Solvable potentials from below for an inverse-square-plus-quartic potential in three dimensions

(a) A particle in three dimensions has H = −∇² + V with V = r⁴ + 2/r² (ħ²/2m = 1). E₀ < E₁ < … are its levels among radial states. Bound the first levels from below, each by its own solvable potential, and enclose the spacing E₁ − E₀.
(b) A particle in three dimensions has H = −∇² + V with V = r⁴ + 4/r² (ħ²/2m = 1). E₀ < E₁ < … are its levels with angular momentum ℓ = 1. The rest is as in (a).
(c) A particle in three dimensions has H = −∇² + V with V = r⁴ + 8/r² (ħ²/2m = 1). E₀ < E₁ < … are its levels with angular momentum ℓ = 3. The rest is as in (a).

Bounds are rounded outwards (lower ones down, upper ones up). Percentages and bounds on E₁ − E₀ come from the rounded numbers as printed.

(a) Here ∇²ψ = ψ″ + 2ψ′/r, with weight r².

By the min–max principle, V ≥ V₀ + C everywhere puts each level at least C above the matching level of V₀. The best V₀ can differ for each n.

Level n = 0. The isotonic potential V₀ = 25r²/9 + 2/r² has levels eₙ = (5/3)(4n + 5). Since
  V − V₀ + 35/18 = r⁴ − 25r²/9 + 35/18 = (r² − 25/18)² + 5/324 ≥ 0
min–max gives E₀ ≥ 25/3 − 35/18 = 115/18.

Level n = 1. The isotonic potential V₀ = 4r² + 2/r² has levels eₙ = 2(4n + 5). Since
  V − V₀ + 4 = r⁴ − 4r² + 4 = (r² − 2)² ≥ 0
min–max gives E₁ ≥ 18 − 4 = 14.

Level n = 2. The isotonic potential V₀ = 25r²/4 + 2/r² has levels eₙ = (5/2)(4n + 5). Since
  V − V₀ + 49/5 = r⁴ − 25r²/4 + 49/5 = (r² − 25/8)² + 11/320 ≥ 0
min–max gives E₂ ≥ 65/2 − 49/5 = 227/10.

Upper bounds. The eigenvalues of H on any two-dimensional subspace, its Ritz values, lie above E₀ and E₁ in turn. Take φ = r^(3/2) e^(−5r²/4) and the orthogonal χ = (r² − 6/5)φ. Matrix elements are taken as (g, Hh) = ∫(g′h′ + Vgh). Averaging over the normalized φ², ⟨rⁿ⁺²⟩/⟨rⁿ⟩ = (n + 6)/5, so ⟨1/r²⟩ = 5/4, ⟨r²⟩ = 6/5, ⟨r⁴⟩ = 48/25, ⟨r⁶⟩ = 96/25 and ⟨r⁸⟩ = 1152/125. Then
  (φ, Hφ) = ⟨r⁴ + 25r²/4 − 15/2 + 17/(4r²)⟩ = 48/25 + 15/2 − 15/2 + 85/16 = 2893/400
  (φ, Hχ) = ⟨r⁶ + 101r⁴/20 − 20r² + 65/4 − 51/(10r²)⟩ = 96/25 + 1212/125 − 24 + 65/4 − 51/8 = −589/1000
  (χ, Hχ) = ⟨r⁸ + 77r⁶/20 − 1553r⁴/50 + 213r²/4 − 141/5 + 153/(25r²)⟩ = 1152/125 + 1848/125 − 37272/625 + 639/10 − 141/5 + 153/20 = 19287/2500
  ‖χ‖² = ⟨r⁴ − 12r²/5 + 36/25⟩ = 48/25 − 72/25 + 36/25 = 12/25
The Ritz values solve (E − 2893/400)(E − 6429/400) = 346921/480000, so E₀ ≤ 4661/400 − √((221/50)² + 346921/480000) < 7.16 and E₁ ≤ 4661/400 + √((221/50)² + 346921/480000) < 16.16.

So 6.38 ≤ E₀ ≤ 7.16 and 14.00 ≤ E₁ ≤ 16.16, which gives 6.84 ≤ E₁ − E₀ ≤ 9.78. Numerically (not certified) the levels are 7.108, 16.033 and 26.350, so the lower bounds 6.38, 14.00 and 22.70 miss by 8.2%, 23% and 41% of the first spacing.

(b) Writing ψ = rYf(r), with Y a spherical harmonic, makes f a radial function in 5 dimensions, with ∇²f = f″ + 4f′/r and weight r⁴.

Level n = 0. The isotonic potential V₀ = 4r² + 4/r² has levels eₙ = 2(4n + 7). Since
  V − V₀ + 4 = r⁴ − 4r² + 4 = (r² − 2)² ≥ 0
min–max gives E₀ ≥ 14 − 4 = 10.

Level n = 1. The isotonic potential V₀ = 49r²/9 + 4/r² has levels eₙ = (7/3)(4n + 7). Since
  V − V₀ + 15/2 = r⁴ − 49r²/9 + 15/2 = (r² − 49/18)² + 29/324 ≥ 0
min–max gives E₁ ≥ 77/3 − 15/2 = 109/6.

Level n = 2. The isotonic potential V₀ = 25r²/4 + 4/r² has levels eₙ = (5/2)(4n + 7). Since
  V − V₀ + 49/5 = r⁴ − 25r²/4 + 49/5 = (r² − 25/8)² + 11/320 ≥ 0
min–max gives E₂ ≥ 75/2 − 49/5 = 277/10.

Upper bounds. Take φ = r^(3/2) e^(−5r²/4) and the orthogonal χ = (r² − 8/5)φ. Averaging over the normalized φ², ⟨rⁿ⁺²⟩/⟨rⁿ⟩ = (n + 8)/5, so ⟨1/r²⟩ = 5/6, ⟨r²⟩ = 8/5, ⟨r⁴⟩ = 16/5, ⟨r⁶⟩ = 192/25 and ⟨r⁸⟩ = 2688/125. Then
  (φ, Hφ) = ⟨r⁴ + 25r²/4 − 15/2 + 25/(4r²)⟩ = 16/5 + 10 − 15/2 + 125/24 = 1309/120
  (φ, Hχ) = ⟨r⁶ + 93r⁴/20 − 45r²/2 + 85/4 − 10/r²⟩ = 192/25 + 372/25 − 36 + 85/4 − 25/3 = −157/300
  (χ, Hχ) = ⟨r⁸ + 61r⁶/20 − 1747r⁴/50 + 289r²/4 − 244/5 + 16/r²⟩ = 2688/125 + 2928/125 − 13976/125 + 578/5 − 244/5 + 40/3 = 994/75
  ‖χ‖² = ⟨r⁴ − 16r²/5 + 64/25⟩ = 16/5 − 128/25 + 64/25 = 16/25
The Ritz values solve (E − 1309/120)(E − 497/24) = 24649/57600, so E₀ ≤ 1897/120 − √((49/10)² + 24649/57600) < 10.87 and E₁ ≤ 1897/120 + √((49/10)² + 24649/57600) < 20.76.

So 10.00 ≤ E₀ ≤ 10.87 and 18.16 ≤ E₁ ≤ 20.76, which gives 7.29 ≤ E₁ − E₀ ≤ 10.76. Numerically (not certified) the levels are 10.842, 20.643 and 31.615, so the lower bounds 10.00, 18.16 and 27.70 miss by 8.6%, 25% and 40% of the first spacing.

(c) Writing ψ = r³Yf(r), with Y a spherical harmonic, makes f a radial function in 9 dimensions, with ∇²f = f″ + 8f′/r and weight r⁸.

Level n = 0. The isotonic potential V₀ = 49r²/9 + 8/r² has levels eₙ = (7/3)(4n + 11). Since
  V − V₀ + 89/12 = r⁴ − 49r²/9 + 89/12 = (r² − 49/18)² + 1/162 ≥ 0
min–max gives E₀ ≥ 77/3 − 89/12 = 73/4.

Level n = 1. The isotonic potential V₀ = 25r²/4 + 8/r² has levels eₙ = (5/2)(4n + 11). Since
  V − V₀ + 625/64 = r⁴ − 25r²/4 + 625/64 = (r² − 25/8)² ≥ 0
min–max gives E₁ ≥ 75/2 − 625/64 = 1775/64.

Level n = 2. The isotonic potential V₀ = 25r²/4 + 8/r² has levels eₙ = (5/2)(4n + 11). Since
  V − V₀ + 49/5 = r⁴ − 25r²/4 + 49/5 = (r² − 25/8)² + 11/320 ≥ 0
min–max gives E₂ ≥ 95/2 − 49/5 = 377/10.

Upper bounds. Take φ = r² e^(−3r²/2) and the orthogonal χ = (r² − 13/6)φ. Averaging over the normalized φ², ⟨rⁿ⁺²⟩/⟨rⁿ⟩ = (n + 13)/6, so ⟨1/r²⟩ = 6/11, ⟨r²⟩ = 13/6, ⟨r⁴⟩ = 65/12, ⟨r⁶⟩ = 1105/72 and ⟨r⁸⟩ = 20995/432. Then
  (φ, Hφ) = ⟨r⁴ + 9r² − 12 + 12/r²⟩ = 65/12 + 39/2 − 12 + 72/11 = 2569/132
  (φ, Hχ) = ⟨r⁶ + 41r⁴/6 − 75r²/2 + 42 − 26/r²⟩ = 1105/72 + 2665/72 − 325/4 + 42 − 156/11 = −106/99
  (χ, Hχ) = ⟨r⁸ + 14r⁶/3 − 2099r⁴/36 + 577r²/4 − 377/3 + 169/(3r²)⟩ = 20995/432 + 7735/108 − 136435/432 + 7501/24 − 377/3 + 338/11 = 52273/2376
  ‖χ‖² = ⟨r⁴ − 13r²/3 + 169/36⟩ = 65/12 − 169/18 + 169/36 = 13/18
The Ritz values solve (E − 2569/132)(E − 4021/132) = 22472/14157, so E₀ ≤ 3295/132 − √((11/2)² + 22472/14157) < 19.4 and E₁ ≤ 3295/132 + √((11/2)² + 22472/14157) < 30.7.

So 18.2 ≤ E₀ ≤ 19.4 and 27.7 ≤ E₁ ≤ 30.7, which gives 8.3 ≤ E₁ − E₀ ≤ 12.5. Numerically (not certified) the levels are 19.30, 30.51 and 42.61, so the lower bounds 18.2, 27.7 and 37.7 miss by 9.8%, 25% and 44% of the first spacing.